Anticommutation bounds for the Kitaev model on a hexagonal prism

With Pauli matrices X, Y, Z on 12 sites, H is the sum of
−XᵢXⱼ on i–j = 1–2, 3–9, 4–5, 6–12, 7–8, 10–11
−2YᵢYⱼ on i–j = 1–6, 2–8, 3–4, 5–11, 7–12, 9–10
−ZᵢZⱼ on i–j = 1–7, 2–3, 4–10, 5–6, 8–9, 11–12
Bound its lowest eigenvalue E₀.

Bounds are rounded outwards (lower ones down, upper ones up). Percentages come from the printed bounds.

The 18 terms alone give E₀ ≥ −12×1 − 6×2 = −24. If strings P anticommute in pairs, (Σ cP)² = Σ c². Split H into such groups, and add up their minima:
  −X₁X₂ − 2Y₂Y₈ − Z₂Z₃ ≥ −√6
  −X₃X₉ − 2Y₉Y₁₀ − Z₈Z₉ ≥ −√6
  −X₄X₅ − 2Y₃Y₄ − Z₄Z₁₀ ≥ −√6
  −X₆X₁₂ − 2Y₁Y₆ − Z₅Z₆ ≥ −√6
  −X₇X₈ − 2Y₇Y₁₂ − Z₁Z₇ ≥ −√6
  −X₁₀X₁₁ − 2Y₅Y₁₁ − Z₁₁Z₁₂ ≥ −√6
So E₀ ≥ −6×√6 ≥ −14.697.

From above, take a stabilizer state with Y₁Y₆ = Y₂Y₈ = Y₃Y₄ = Y₅Y₁₁ = Y₇Y₁₂ = Y₉Y₁₀ = +1. The other 12 terms average 0, as each anticommutes with one of these (X₁X₂ with Y₁Y₆, X₃X₉ with Y₃Y₄, X₄X₅ with Y₃Y₄, X₆X₁₂ with Y₁Y₆, X₇X₈ with Y₂Y₈, X₁₀X₁₁ with Y₅Y₁₁, Z₁Z₇ with Y₁Y₆, Z₂Z₃ with Y₂Y₈, …). So E₀ ≤ −6×2 = −12.

A Lanczos vector on 4096 states certifies E₀ ≤ −14.33392. Relative to that upper bound, the groups are 2.5% off and the stabilizer state 16%. A moment bound minimizes ⟨H⟩ requiring only ⟨O†O⟩ ≥ 0, for O in the span of 1 and:
  the 36 single Paulis (6 moments after symmetry): no gain over −24
  the 18 terms, knowing only which anticommute (Lovász): E₀ ≥ −14.697, 2.5% off
  the terms, with their true products (45 moments): E₀ ≥ −14.697, 2.5% off
  + all strings on a site or bond (90 moments, 0.1 s): E₀ ≥ −14.697, 2.5% off
  + products of touching terms (198 moments, 0.2 s): E₀ ≥ −14.33393, <0.001% off
  + products of any two terms (602 moments, 2 s): E₀ ≥ −14.33393, <0.001% off

Uncertified means of each type of term:
term | Lovász | last relaxation | a ground state
XX | 0.408 | 0.387 | 0.387
YY | 0.816 | 0.807 | 0.807
ZZ | 0.408 | 0.387 | 0.387